The vertical singlet–triplet gap of BC⁺, by partitioning

BC⁺ has a bond of 1.52 Å, with z pointing from B to C. Ĥ is the Coulomb Hamiltonian of 6 electrons (4 more are frozen) in 8 orbitals: 3σ² 4σ² 1π² of Hartree–Fock (ROHF) in cc-pVTZ, and the 4 virtual combinations closest to the STO-3G space. Its rounded integrals define a finite-basis problem, not the continuum one. Energies are in mEh, with totals counted from E(ROHF) = −61.916 Eh. The spin-averaged Fock levels are 3σ −1190 (62% on C), 4σ −751 (52% on C), 1π −495 (72% on C), 5σ −341 (61% on B), 2π −101 (72% on B) and 6σ 362 (53% on B). Percentages are uncertified weights of orbitals on atoms and, below, of vectors in excitations i → a of the ROHF determinant (only the largest are listed). The active orbitals are then relaxed to minimize the mean energy of the two states below (CASSCF), and keep their names.

Bound G = E(triplet) − E(singlet) between the lowest states of each spin in these orbitals (labels in C₂v), from growing sets of perturbatively selected configurations. Bounds are rounded outwards. Widths are taken from the printed bounds; other table entries, intermediate steps and diagnostics use unrounded values.

As an exception, the bounds on G come from the printed bounds on the two energies. The Ritz bound U is rounded up.

Each set starts from the heaviest configuration in its spin's lowest state, as found by an untimed diagonalization. The kept configurations give a Ritz bound U, with residual r. Replacing Ĥ's block among the others by anything smaller gives a lower bound, as a small Schur complement. Two choices are a flat floor q, and a scaled diagonal U + κ(D − U), with D each configuration's mean energy. The best q and κ are found from that whole block, and proved by Cholesky factorizations. For small r, the scaled bound is usually about U − e₂/κ, where e₂ = Σr²/(D − U) is the second-order correction.

The singlet (328 ¹A₁ states) starts from another filling of 1π². Left outside is a state that is 74% other fillings of 1π², too low for a useful κ. With a residual norm of 388.28 and q = −107, the flat bound is −19.07 − √(87.93² + 388.28²) ≈ −417.2.
kept | ms | U | ‖r‖ | q | flat bound | e₂ | κ | scaled bound | state that limits κ
1 | 32 | 68.9 | 388 | −107 | −417.2 | – | – | – | 74% other fillings of 1π²
5 | 65 | −19.5 | 305 | 39 | −335.1 | 94.0 | 0.15 | −299.8 | 43% 1π² → 5σ²
12 | 56 | −56.5 | 265 | 55 | −307.5 | 54.9 | 0.29 | −224.9 | 56% 1π² → 5σ²
33 | 63 | −94.3 | 154 | 78 | −307.0 | 14.8 | 0.39 | −195.0 | 39% 4σ → 5σ
73 | 63 | −105.9 | 113 | 502 | −140.0 | 6.61 | 0.59 | −121.8 | 28% 4σ² 1π → 5σ² 2π
149 | 100 | −112.8 | 53.3 | 545 | −119.3 | 1.30 | 0.65 | −115.4 | 27% 3σ 4σ² → 1π 5σ 2π
With 73 kept, the scaled bound is 7.5 under the uncertified −114.304, and the flat one 26. Plain U − e₂ is no bound: with 5 kept it gives −113.5, above that −114.304.

The triplet (384 ³A₂ states) starts from ROHF's occupations. Left outside is a state that is 82% 4σ → 5σ, too low for a useful κ. With a residual norm of 364.90 and q = −63, the flat bound is −28.74 − √(34.26² + 364.90²) ≈ −395.3.
kept | ms | U | ‖r‖ | q | flat bound | e₂ | κ | scaled bound | state that limits κ
1 | 46 | 5.6 | 365 | −63 | −395.3 | – | – | – | 82% 4σ → 5σ
5 | 71 | −68.3 | 292 | −61 | −381.0 | 92.6 | 0.02 | −371.3 | 85% 4σ → 5σ
15 | 61 | −97.6 | 267 | 85 | −315.5 | 59.5 | 0.34 | −249.4 | 62% 1π → 2π
39 | 78 | −130.1 | 190 | 87 | −324.3 | 23.0 | 0.38 | −243.6 | 59% 1π → 2π
84 | 86 | −146.6 | 115 | 336 | −179.2 | 7.12 | 0.64 | −158.7 | 45% 4σ 1π² → 5σ 2π²
175 | 150 | −152.5 | 59.6 | 355 | −161.3 | 1.73 | 0.71 | −155.2 | 36% 4σ² → 1π 2π
With 84 kept, the scaled bound is 4.4 under the uncertified −154.299, and the flat one 25. Plain U − e₂ is no bound: with 39 kept it gives −153.1, above that −154.299. Ignoring the signs outside the kept 84, as Gershgorin's discs do, would cut κ from 0.64 to −0.18.

Factorizations show that no other symmetry of either spin in this space falls below its bound. Row by row, with the better lower bound, G lies in [−464.2, 422.8], [−351.8, 231.5], [−192.9, 127.3], [−149.3, 64.9], [−52.8, −24.8] and [−42.4, −37.1]. The last is [−1.16, −1.00] eV, with a width of 13% of the uncertified |G| = 39.99 mEh. In this space the triplet is lower, as row 5 is the first to show.

Varying B–C, with new orbitals and about 45% kept:
B–C | singlet | energy | triplet | energy | G
1.30 Å | ¹A₁, 66% other fillings of 1π² | [−74.4, −72.0] | ³A₂, 57% ROHF's occupations | [−120.2, −117.0] | [−48.2, −42.6]
1.52 Å | ¹A₁, 75% other fillings of 1π² | [−115.4, −112.8] | ³A₂, 72% ROHF's occupations | [−155.2, −152.5] | [−42.4, −37.1]
1.80 Å | ¹A₁, 63% other fillings of 1π² | [−97.3, −91.6] | ³A₂, 73% ROHF's occupations | [−131.8, −128.4] | [−40.2, −31.1]
2.10 Å | ¹B₁, 77% 1π → 5σ | [−86.8, −83.2] | ³B₁, 77% 1π → 5σ | [−120.5, −115.0] | [−37.3, −28.2]
2.40 Å | ¹B₁, 69% 1π → 5σ | [−139.6, −67.8] | ³B₁, 62% 1π → 5σ | [−107.5, −106.0] | [−39.7, 33.6]